Conditions for an energy difference from 2-RDM bounds: 6 electrons in 6 orbitals of the anion O=[C-]C=O with its C3–O4 bond stretched to 1.65 Å

The anion C₂HO₂⁻ (SMILES O=[C-]C=O, with its heavy atoms numbered from the left), with its C3–O4 bond stretched from 1.27 to 1.65 Å. Bond lengths in Å: C2–C3 1.33; C3–H 1.14. We keep 6 electrons in 6 localized RHF/cc-pVDZ orbitals, and freeze the other 24. Filled in the mean field: 1 = σ(C3–H), 2 = σ(C3–O4), 3 = π(C2–C3). Empty: 4 = σ*(C3–O4), 5 = π*(C2–C3), 6 = σ*(C3–H).

H = Σ h_pq E_pq + ½ Σ (pq|rs)(E_pq E_rs − δ_qr E_ps), where E_pq = a_p†a_q + b_p†b_q, and a and b annihilate up and down electrons. Our bounds are for this finite model, defined by these rounded integrals, with h_pq = h_qp, (pq|rs) = (qp|rs) = (rs|pq) and all others zero. Repulsion integrals under 10 were replaced by their mean field. All energies are in millihartree.
h11 = −2600, h22 = −2448, h33 = −2112, h44 = −1727, h55 = −1792, h66 = −1827, h12 = −119, h13 = −11, h14 = −38, h16 = −301, h23 = −7, h24 = −326, h26 = −44, h35 = 308, h45 = 22, h46 = −21, h56 = 10
(11|11) = 657, (11|22) = 373, (11|33) = 376, (11|44) = 348, (11|55) = 384, (11|66) = 612, (22|22) = 626, (22|33) = 349, (22|44) = 606, (22|55) = 378, (22|66) = 397, (33|33) = 473, (33|44) = 321, (33|55) = 459, (33|66) = 375, (44|44) = 666, (44|55) = 352, (44|66) = 372, (55|55) = 480, (55|66) = 388, (66|66) = 620
(12|12) = 15, (13|13) = 18, (14|14) = 14, (15|15) = 20, (16|16) = 149, (23|23) = 15, (24|24) = 179, (25|25) = 22, (26|26) = 20, (34|34) = 10, (35|35) = 129, (36|36) = 12, (45|45) = 18, (46|46) = 18, (56|56) = 17
(11|12) = 19, (11|24) = 94, (11|26) = 29, (11|35) = −85, (11|46) = 14, (22|12) = 21, (22|14) = 25, (22|16) = 91, (22|35) = −91, (33|16) = 72, (33|24) = 81, (33|35) = 13, (33|46) = −16, (44|12) = 14, (44|14) = 24, (44|16) = 83, (44|24) = −80, (44|35) = −85, (55|16) = 83, (55|24) = 83, (55|46) = −10, (66|12) = 16, (66|24) = 102, (66|26) = 21, (66|35) = −94
(12|14) = 13, (12|16) = 14, (12|24) = 11, (12|26) = 13, (12|35) = −15, (12|46) = 12, (13|15) = −17, (13|36) = 12, (13|56) = −14, (14|16) = 10, (14|26) = 10, (14|46) = 11, (15|25) = 12, (15|36) = −12, (15|45) = 10, (15|56) = 16, (16|24) = 40, (16|35) = −37, (16|46) = −10, (23|25) = −15, (23|34) = 11, (23|45) = −14, (24|35) = −34, (25|34) = −12, (25|45) = 18, (26|46) = 18, (34|45) = −12, (36|56) = −13

Let Δ be the energy of the lowest triplet with 6 electrons less that of the lowest singlet with 6, which is a spin gap within these orbitals. The difference of two lower bounds only estimates Δ. A rigorous window takes each lower bound against the other state's upper bound, so its width is the sum of the two gaps. Which conditions narrow it? The variational 2-RDM (two-electron reduced density matrix) lower bound, or bootstrap, is a semidefinite program. Its unknowns are the one- and two-body moments (expectation values), and it minimizes ⟨H⟩ under conditions that the true state meets. The moments that it finds, the minimizer, need not be those of any state. They can be taken real, and averaged over spin rotations. For an open shell, averaging over rotations makes the program smaller but the bound weaker. We start with the sum rules ⟨N⟩ = 6, ⟨E_pq N⟩ = 6⟨E_pq⟩ and ⟨S²⟩ = 0 for the singlet, or ⟨N⟩ = 6, ⟨E_pq N⟩ = 6⟨E_pq⟩ and ⟨S²⟩ = 2 for the triplet, and with ⟨O†O⟩ ≥ 0 for every O that removes two electrons (the P condition), adds two (Q) or moves one (G). At each step we try further conditions, going on to larger ones, up to a limit, if none gains much. We shortlist them by their results, and from that list keep for both states the cheapest that narrows the window at least nine tenths as much as the best. Where a cost differs between the states we give the larger.

For orbital 1, say, α1 = a1†a1, β1 = b1†b1, α1′ = 1 − α1, n1 = E11, m1 = 2 − n1, q1 = n1 − 1, S1 is its spin, and z1, s1 and d1 project on zero, single and double occupation. Numbers are computed in floating point unless they are called proved. Proved bounds are rounded outwards. Unproved energies and gains can be off by 1 in their last digit, as we round them so that they add up. Working uses the printed numbers, an expectation value given without working uses the unrounded moments, and a 0 may be a small number rounded.

The upper bounds come from trial states. Their main configurations are given as the number of electrons in each orbital, with their weights rounded down.
With 6 electrons, the lowest singlet eigenvector is at −8335.131, with 222000 94.3%, 220020 2.3%, 202200 1.7%, 022002 0.78%, 211110 0.21%, 121011 0.16%.
With 6 electrons, the lowest triplet eigenvector is at −8075.563, with 221010 94.8%, 201210 1.8%, 021012 0.80%, 212100 0.68%, 221100 0.60%, 211110 0.38%.
They put Δ at 259.568.

Step 1. P, Q and G leave gaps of 5.115 and 74.368. So the difference of the two lower bounds has an error of −69.253, and the window on Δ has width 79.483.

We look at the singlet. We show a few of the moments, rounded, in units of 10⁻⁴. We mostly pick ones that differ a lot from the trial state's, or that a test below depends on.
moment | meaning | trial state | minimizer
m1m2 | holes in σ(C3–H) times holes in σ(C3–O4) | 23 | 109
m2m3 | holes in σ(C3–O4) times holes in π(C2–C3) | 44 | 160
m2n4 | holes in σ(C3–O4) times electrons in σ*(C3–O4) | 781 | 858
m2n5 | holes in σ(C3–O4) times electrons in π*(C2–C3) | 52 | 186
n4n5 | electrons in σ*(C3–O4) times electrons in π*(C2–C3) | 45 | 163
E53² | a pair from π(C2–C3) to π*(C2–C3) | −3090 | −3250
E61² | a pair from σ(C3–H) to σ*(C3–H) | −1804 | −1961
Against the trial state, the minimizer changes the terms of H that move no electrons by +5.86. Among the others, it saves most on moving a pair from σ(C3–H) to σ*(C3–H) (−2.34), then a pair from π(C2–C3) to π*(C2–C3) (−2.07), then a pair from σ(C3–O4) to σ*(C3–O4) (−2.02).
With K = n4 + n5 + n6 electrons excited, ⟨K(K − 1)⟩/⟨K⟩ would be 1 for double excitations alone. It is 1.07 in the trial state and 1.51 in the minimizer, whose excitations come in larger bunches.

To find the numbered tests, we scan thousands of simple inequalities at the minimizer, and pick a few that it breaks, favouring short ones with a large estimated gain.

(1) An odd number of electrons in σ(C3–H), σ(C3–O4) and σ*(C3–O4) leaves a net spin. With Y = m1 − m2 + n4 − 1 and T = S1 − S2 − S4, Y + 2Tz is odd, so its square is at least 1, and averaging over rotations gives 3Y² + 4T² ≥ 3.
⟨Y²⟩ = ⟨1 − m1 + 3 m2 − n4 + 2 z1 + 2 z2 + 2 d4 − 2 m1m2 + 2 m1n4 − 2 m2n4⟩ = 10000 − 229 + 3(438) − 436 + 2(104) + 2(214) + 2(209) − 2(109) + 2(79) − 2(858) = 9927
⟨T²⟩ = ⟨¾ s1 + ¾ s2 + ¾ s4 − 2 S1·S2 − 2 S1·S4 + 2 S2·S4⟩ = ¾(20) + ¾(10) + ¾(18) − 2(−5) − 2(11) + 2(−9) = 6
⟨3Y² + 4T² − 3⟩ = 3(9927) + 4(6) − 30000 = −195, which is impossible. The trial state gives 259. Mixing in 195/454 ≈ 43% of the trial state would repair it, so alone it can close at most that much of the gap.

We look at the triplet. The unit is now 10⁻³.
moment | meaning | trial state | minimizer
s3 | π(C2–C3) singly occupied | 990 | 166
s5 | π*(C2–C3) singly occupied | 984 | 165
m2n4 | holes in σ(C3–O4) times electrons in σ*(C3–O4) | 88 | 286
S2·S5 | spin correlation of σ(C3–O4) and π*(C2–C3) | 0 | 51
E53² | a pair from π(C2–C3) to π*(C2–C3) | −5 | −288
Against the trial state, the minimizer changes the terms of H that move no electrons by −10.42. Among the others, it saves most on moving a pair from π(C2–C3) to π*(C2–C3) (−36.48), then a pair from σ(C3–H) to σ*(C3–H) (−21.02), then a pair from σ(C3–O4) to σ*(C3–O4) (−16.71).

Erdahl's T2 condition is ⟨O†O + OO†⟩ ≥ 0 for any sum O of products of a creator followed by two annihilators. The three-body terms cancel.
(2) This tests the spins and occupations of σ(C3–O4), σ*(C3–O4) and π*(C2–C3) with the T2 operators u = a5†a2a4 and v = b5†b2a4, writing (u,v) for ⟨u†v + vu†⟩.
(u,u) = ⟨α2α4α5′ + α2′α4′α5⟩ = ⟨¼ m2 + ¼ n4 − ¼ m2n4 + ¼ m2q5 − ¼ n4q5 + ⅓ S2·S4 − ⅓ S2·S5 − ⅓ S4·S5⟩ = ¼(208) + ¼(208) − ¼(286) + ¼(3) − ¼(2) + ⅓(31) − ⅓(51) − ⅓(50) ≈ 9.4
(v,v) = ⟨β2α4β5′ + β2′α4′β5⟩ = ⟨¼ m2 + ¼ n4 − ¼ m2n4 + ¼ m2q5 − ¼ n4q5 − ⅓ S2·S4 − ⅓ S2·S5 + ⅓ S4·S5⟩ = ¼(208) + ¼(208) − ¼(286) + ¼(3) − ¼(2) − ⅓(31) − ⅓(51) + ⅓(50) ≈ 22.1
(u,v) = ⟨a2†b5†b2a5⟩ = ⟨−⅔ S2·S5⟩ = −⅔(51) = −34
For O = u + v, (O,O) = 9.4 + 22.1 + 2(−34) = −36.5, which is impossible. The trial state gives 13.9.

(3) The spin of π*(C2–C3) can couple to σ(C3–O4) only while that holds one electron, and S2·S5 is −¾ in a singlet and ¼ in a triplet. So S2·S5 ≤ ¼ s2.
⟨¼ s2 − S2·S5⟩ = ¼(129) − 51 = −18.75, which is impossible. The trial state gives 3.6.

Braces limit O to some orbitals. Three sets in braces give the orbitals for each of O's three factors. We can ask that a few orbitals have a positive reduced density matrix, with only the electron numbers and spins that the other orbitals can complete. Its higher moments are new unknowns, shared with any other condition on those orbitals.
A condition's cost is its number of Lagrange multipliers: one for an equation or inequality, and r(r + 1)/2 for each spin block with r rows, which makes 2034 for P, Q and G. Its gain is the rise in the bound when we add it and solve again.
To search for good orbitals for a type of condition, we estimate the gains of many choices for one state, solve with up to three of the most promising, and list the best for that state. Other candidates may just take the orbitals of a numbered test. In all we solve with 18 conditions, and list 10.
condition | cost | singlet's gain | triplet's gain | error | width
(1) alone | 1 | 0.065 | 0.000 | −69.318 | 79.418
T2 on {5}†{2}{4} | 4 | 0.000 | 5.016 | −64.237 | 74.467
density matrix of {2,5} | 15 | 0.000 | 3.495 | −65.758 | 75.988
T2 on {3,5}†{4}{2,4} | 24 | 0.789 | 8.578 | −61.464 | 70.116
(3) for every choice of orbitals | 30 | 0.067 | 13.529 | −55.791 | 65.887
T2 on {1,4} | 39 | 0.020 | 0.888 | −68.385 | 78.575
T2 on {4,5} | 39 | 0.000 | 1.814 | −67.439 | 77.669
(1) for every choice of orbitals | 60 | 0.077 | 0.000 | −69.330 | 79.406
density matrix of {2,4,5} | 105 | 0.243 | 9.034 | −60.462 | 70.206
(2) for every choice of orbitals | 120 | 0.107 | 11.836 | −57.524 | 67.540
We keep (3) for every choice of orbitals, and the gaps become 5.048 and 60.839.

Step 2. The triplet has the larger gap.
moment | meaning | trial state | minimizer
q3 | excess electrons in π(C2–C3) | 8 | 784
s3 | π(C2–C3) singly occupied | 990 | 169
s5 | π*(C2–C3) singly occupied | 984 | 167
E53² | a pair from π(C2–C3) to π*(C2–C3) | −5 | −274
E52E43 | electrons from σ(C3–O4) to π*(C2–C3) and from π(C2–C3) to σ*(C3–O4) | 34 | 187

T1 is like T2, but for products of three annihilators. The negative eigenvalues of the whole T1 matrix, over spin orbitals, add up to −520 in those units, with most weight on products of the orbitals 255 (6%), 334 (5%), 245 (5%) and 235 (5%). Those of T2 add up to −2111, led by 3†25 (4%), 5†34 (4%), 4†25 (3%) and 2†34 (3%).

(4) This tests the amplitude for moving a pair from π(C2–C3) to π*(C2–C3) with the T2 operators u = b2†a3b3 and v = b2†a5b5.
(u,u) = ⟨β2′α3β3 + β2α3′β3′⟩ = ⟨½ − ½ q3 − ½ s3 + ½ m2q3⟩ = 500 − ½(784) − ½(169) + ½(−27) = 10
(v,v) = ⟨β2′α5β5 + β2α5′β5′⟩ = ⟨½ − ½ q5 − ½ s5 + ½ m2q5⟩ = 500 − ½(−783) − ½(167) + ½(29) = 822.5
(u,v) = ⟨a5†b5†b3a3⟩ = ⟨½ E53²⟩ = ½(−274) = −137
For O = 6u + v, (O,O) = 36(10) + 822.5 + 12(−137) = −461.5, which is impossible. The trial state gives 130. So alone it can close at most 461.5/591.5 ≈ 78% of the gap.

T2′ extends T2 by letting each of its two squares add its own single annihilators, on any of the same orbitals, to O.
We solve with 27 conditions, and list 10. From a long list like this one we also drop some at random, but never the best of all for that state.
condition | cost | singlet's gain | triplet's gain | error | width
(4) alone | 1 | 0.000 | 0.728 | −55.063 | 65.159
density matrix of {2,3,4} | 105 | 0.142 | 2.951 | −52.982 | 62.794
T2 on {2,3,5} | 423 | 0.055 | 0.938 | −54.908 | 64.894
T2′ on {3,4,5} | 606 | 0.070 | 1.065 | −54.796 | 64.752
density matrix of {3,4,5,6} | 860 | 0.657 | 50.822 | −5.626 | 14.408
T1 on {1,2,3,4,5} | 875 | 2.276 | 5.854 | −52.213 | 57.757
T2′ on {2,3,4,5}†{3,5}{3,4,5} | 898 | 1.259 | 2.790 | −54.260 | 61.838
T1 on {1,2,4}{1,2,3,4,5}{2,3,4,5,6} | 1960 | 3.615 | 8.967 | −50.439 | 53.305
all of T1 | 2695 | 4.322 | 10.176 | −49.937 | 51.389
T2 on {2,3,4,5}†{2,3,4,5}{2,3,4,5,6} | 5476 | 1.832 | 5.457 | −52.166 | 58.598
We keep the density matrix of {3,4,5,6}, and the gaps become 4.391 and 10.017.

Step 3. The triplet has the larger gap. The unit is now 10⁻⁴.
moment | meaning | trial state | minimizer
q3 | excess electrons in π(C2–C3) | 84 | 310
s3 | π(C2–C3) singly occupied | 9898 | 9659
m1m2 | holes in σ(C3–H) times holes in σ(C3–O4) | 26 | 206
m1n6 | holes in σ(C3–H) times electrons in σ*(C3–H) | 391 | 559
E42² | a pair from σ(C3–O4) to σ*(C3–O4) | −2681 | −3092

(5) This tests the amplitude for moving two electrons from σ(C3–H) and σ*(C3–O4) to σ(C3–O4) and σ*(C3–H) with the T2 operators u = a2†a1a6, v = b2†b1a6 and w = b4†a6b6.
(u,u) = ⟨α1α2′α6 + α1′α2α6′⟩ = ⟨½ m1 − ¼ m1m2 − ¼ m1n6 + ¼ m2n6 − ⅓ S1·S2 + ⅓ S1·S6 − ⅓ S2·S6⟩ = 14
(v,v) = ⟨β1β2′α6 + β1′β2α6′⟩ = ⟨½ m1 − ¼ m1m2 − ¼ m1n6 + ¼ m2n6 − ⅓ S1·S2 − ⅓ S1·S6 + ⅓ S2·S6⟩ = 23
(w,w) = ⟨β4′α6β6 + β4α6′β6′⟩ = ⟨½ n4 + d6 − ½ n4n6⟩ = 393
(u,v) = ⟨a1†b2†b1a2⟩ = ⟨−⅔ S1·S2⟩ = −14
(u,w) = ⟨−a2†b6†b4a1⟩ = ⟨−⅓ E21E64 − ⅙ E61E24⟩ = 64
(v,w) = ⟨−b2†b6†b4b1⟩ = ⟨−⅙ E21E64 + ⅙ E61E24⟩ = 86
For O = 3u + 3v − w, (O,O) = 9(14) + 9(23) + 393 + 18(−14) − 6(64) − 6(86) = −426, which is impossible. The trial state gives 248.

Doublet or quartet limits O to that spin.
We solve with 11 conditions, and list 6.
condition | cost | singlet's gain | triplet's gain | error | width
T2 on {2,4}†{6}{1,6} | 24 | 0.042 | 0.121 | −5.547 | 14.245
T2 on {2,3,4,5}†{2,4}{2,4,5} | 606 | 1.214 | 2.527 | −4.313 | 10.667
density matrix of {2,3,4,5} | 860 | 1.479 | 4.301 | −2.804 | 8.628
all of T1 | 2695 | 3.712 | 5.844 | −3.494 | 4.852
T2′ on {2,3,4,5} | 2928 | 1.345 | 3.166 | −3.805 | 9.897
quartet T2 | 4095 | 3.627 | 0.306 | −8.947 | 10.475
We keep all of T1, and the gaps become 0.679 and 4.173.

For comparison, P, Q and G would leave 0.726 and 50.663 with all of T1 at a cost of 2695, or 0.073 and 50.430 with all of T2′ at a cost of 30201.

For the member of the multiplet with Sz = S, which S₊ annihilates, instead of the average over rotations, P, Q and G alone would cost 5772 and leave an energy gap of 1.685 for the triplet.

For the conditions that we kept, the Lagrange multipliers write H as a constant plus terms with nonnegative expectation values (a sum-of-squares certificate, too long to print). Rounding them and the trial states, checking in exact arithmetic and rounding the result outwards proves −8335.811 ≤ E(singlet) ≤ −8335.131 and −8079.737 ≤ E(triplet) ≤ −8075.563.
So 255.394 ≤ Δ ≤ 260.248.